Temple's inequality for a well between two plateaus

A particle on the line has H = −d²/dx² + V with V = −9 tanh⁴x + 36 tanh²x + (1/4) tanh x (ħ²/2m = 1). E₀ is its lowest energy. Enclose E₀ from the mean and variance of H in simple states, with a proved bound on the next level.

Bounds are rounded outwards (lower ones down, upper ones up), and energy variances are rounded up. Gaps and percentages come from the rounded numbers as printed.

Put t = tanh x ∈ (−1, 1), so that t′ = 1 − t² and V = −9t⁴ + 36t² + t/4, which tends to 107/4 on the left and 109/4 on the right.

Let E₁ be the bottom of the rest of the spectrum. The Rosen–Morse potential V₀ = 238t²/9 has levels eₙ = 238/9 − (14/3 − n)² while 14/3 − n > 0, and a continuum from 238/9. Since
  V − V₀ + 1/8 = −9t⁴ + 86t²/9 + t/4 + 1/8 = (1/8)(t + 1)² + 9t²(t + 1)(1 − t) + 31t²/72 ≥ 0
min–max gives E₁ ≥ 13 − 1/8 = 103/8.

If E₁ ≥ ρ, then (H − E₀)(H − ρ) ≥ 0, so a state of mean energy η < ρ and variance σ² gives Temple's bounds η − σ²/(ρ − η) ≤ E₀ ≤ η. Take ρ = 103/8.

For ψ = φ = (sech x)^(21/4), (H − 21/4)ψ = (−9t⁴ + 51t²/16 + t/4)φ. Averaging over the normalized φ², (n + 21/2)⟨tⁿ⁺¹⟩ = n⟨tⁿ⁻¹⟩, so ⟨t⟩ = 0, ⟨t²⟩ = 2/23, ⟨t³⟩ = 0, ⟨t⁴⟩ = 4/207, ⟨t⁵⟩ = 0, ⟨t⁶⟩ = 40/6417 and ⟨t⁸⟩ = 16/6417. Then
  (ψ, (H − 21/4)ψ) = ⟨−9t⁴ + 51t²/16 + t/4⟩ = −4/23 + 51/184 = 19/184
  ‖(H − 21/4)ψ‖² = ⟨81t⁸ − 459t⁶/8 − 9t⁵/2 + 2601t⁴/256 + 51t³/32 + t²/16⟩ = 144/713 − 255/713 + 289/1472 + 1/184 = 2103/45632
so η = 21/4 + 19/184 = 985/184 and σ² = 2103/45632 − (19/184)² < 0.0355. Thus E₀ ≥ 985/184 − 0.0355/(103/8 − 985/184) > 5.3485.

So 5.3485 ≤ E₀ ≤ 5.3533, a gap of 0.090% of the zero-point energy (5.35). Numerically (uncertified) E₀ ≈ 5.35157. On the same scale the lower bound misses it by 0.057%, and the upper by 0.032%. With the numerical E₁ ≈ 14.69 for ρ, this state would give about 5.34946 (uncertified).